Heisenberg ring of seven spins with a uniform cavity mode

With Pauli matrices X, Y, Z, and no cut-off on the quanta, whose energy is the unit,
H = h + a†a + gV(a + a†), g = 0.2,
h = X₁ + X₂ + X₃ + X₄ + X₅ + X₆ + X₇ + 0.25(X₁X₂ + Y₁Y₂ + Z₁Z₂ + X₁X₇ + Y₁Y₇ + Z₁Z₇ + X₂X₃ + Y₂Y₃ + Z₂Z₃ + X₃X₄ + Y₃Y₄ + Z₃Z₄ + X₄X₅ + Y₄Y₅ + Z₄Z₅ + X₅X₆ + Y₅Y₆ + Z₅Z₆ + X₆X₇ + Y₆Y₇ + Z₆Z₇),
V = Z₁ + Z₂ + Z₃ + Z₄ + Z₅ + Z₆ + Z₇.
Enclose the lowest energy E.

Bounds, which may include a small safety margin, are rounded outwards (lower ones down, upper ones up). Gaps come from the printed numbers.

h has the lowest level −5.250. With |A|² = A†A, dropping |a + gV|² leaves h − 0.04V² ≥ −5.573, where
V² = 7 + 2(Z₁Z₂ + Z₁Z₃ + Z₁Z₄ + Z₁Z₅ + Z₁Z₆ + Z₁Z₇ + Z₂Z₃ + Z₂Z₄ + Z₂Z₅ + Z₂Z₆ + Z₂Z₇ + Z₃Z₄ + Z₃Z₅ + Z₃Z₆ + Z₃Z₇ + Z₄Z₅ + Z₄Z₆ + Z₄Z₇ + Z₅Z₆ + Z₅Z₇ + Z₆Z₇).
The bound ignores the commutators
C = [h, V] = −2i(Y₁ + Y₂ + Y₃ + Y₄ + Y₅ + Y₆ + Y₇),
D = [V, C] = −4(X₁ + X₂ + X₃ + X₄ + X₅ + X₆ + X₇),
C†C = 28 + 8(Y₁Y₂ + Y₁Y₃ + Y₁Y₄ + Y₁Y₅ + Y₁Y₆ + Y₁Y₇ + Y₂Y₃ + Y₂Y₄ + Y₂Y₅ + Y₂Y₆ + Y₂Y₇ + Y₃Y₄ + Y₃Y₅ + Y₃Y₆ + Y₃Y₇ + Y₄Y₅ + Y₄Y₆ + Y₄Y₇ + Y₅Y₆ + Y₅Y₇ + Y₆Y₇).

Eigenstates have ⟨[H, Va]⟩ = ⟨(C − V)a − gV²⟩ = 0. Adding cg times this and its adjoint turns the square into |a + g(1 − c)V − gcC|², and leaves h − g²[(1 + c²)V² − c(1 − c)D + c²C†C]. Its lowest level, a lower bound on E for any c, is at least −5.458 at c = 0.15, −5.443 at 0.2, −5.439 at 0.25, −5.448 at 0.3 and −5.501 at 0.4 (near the best of eleven values tried, 70 ms in all). For c = 0.25 the operator is
h − 0.0425V² + 0.0075D − 0.0025C†C = −0.3675 + 0.97(X₁ + X₂ + X₃ + X₄ + X₅ + X₆ + X₇) + 0.25(X₁X₂ + X₁X₇ + X₂X₃ + X₃X₄ + X₄X₅ + X₅X₆ + X₆X₇) + 0.23(Y₁Y₂ + Y₁Y₇ + Y₂Y₃ + Y₃Y₄ + Y₄Y₅ + Y₅Y₆ + Y₆Y₇) + 0.165(Z₁Z₂ + Z₁Z₇ + Z₂Z₃ + Z₃Z₄ + Z₄Z₅ + Z₅Z₆ + Z₆Z₇) − 0.02(Y₁Y₃ + Y₁Y₄ + Y₁Y₅ + Y₁Y₆ + Y₂Y₄ + Y₂Y₅ + Y₂Y₆ + Y₂Y₇ + Y₃Y₅ + Y₃Y₆ + Y₃Y₇ + Y₄Y₆ + Y₄Y₇ + Y₅Y₇) − 0.085(Z₁Z₃ + Z₁Z₄ + Z₁Z₅ + Z₁Z₆ + Z₂Z₄ + Z₂Z₅ + Z₂Z₆ + Z₂Z₇ + Z₃Z₅ + Z₃Z₆ + Z₃Z₇ + Z₄Z₆ + Z₄Z₇ + Z₅Z₇).

The adiabatic bound works with the coordinate q = (a + a†)/2 instead. The zero-point energy of an oscillator of frequency κ gives a†a ≥ (1 − κ²)q² − (1 − κ)/2, and what is left can be minimized at each q. The lowest level of h + 0.4qV is concave in q, so it lies above its chords, and its slope is at most 2.8 in size. At q = 0, ±0.2, …, ±1.6 it is at least −5.251, −5.273, −5.34, −5.449, −5.6, −5.79, −6.015, −6.273, −6.561. With κ = 0.6 the worst piece is −5.251 − 0.11q + 0.64q² − 0.2, at q ≈ 0.086, so E ≥ −5.456. A finer and wider grid gives −5.426 at κ = 0.65, and a coherent state at q = 0 gives E ≤ −5.249.

Ritz gives −5.344 with 1 quantum, −5.3595 with 2 and −5.362985 with 4. From below, E ≥ x if every 128×128 pivot Fₙ = h + n − x − (n + 1)g²VFₙ₊₁⁻¹V is positive, where a completed square shows Fₙ ≥ n/2 for large n. With that and Ritz at 19 quanta, E is in [−5.3630717, −5.3630716] (0.5 s). Relative to the shift from h's level (≈ 0.113) the gaps are 186% (square), 67% (commutator) and 56% (adiabatic).

uncertified means | h | V² | D | C†C
lowest level at c = 0 | −5.20 | 9.38 | 27.79 | 20.59
at c = 0.25 | −5.21 | 9.16 | 27.82 | 21.13
Ritz state, with ⟨a†a⟩ ≈ 0.065 | −5.15 | 8.40 | 27.59 | 27.18

As g varies, with the lower bounds on the left:
g | square | commutator (c) | adiabatic (κ) | E | coherent state
0.05 | −5.268 | −5.260 (0.2) | −5.261 (0.98) | [−5.256, −5.255] | −5.249
0.1 | −5.323 | −5.291 (0.25) | −5.291 (0.92) | [−5.275, −5.274] | −5.249
0.15 | −5.420 | −5.348 (0.25) | −5.341 (0.82) | [−5.308, −5.307] | −5.249
0.2 | −5.573 | −5.439 (0.25) | −5.426 (0.65) | [−5.364, −5.363] | −5.249
0.3 | −6.191 | −5.921 (0.25) | −5.903 (0.15) | [−5.673, −5.672] | −5.437
0.4 | −8.014 | −7.872 (0.1) | −8.144 (0.05) | [−7.700, −7.699] | −7.652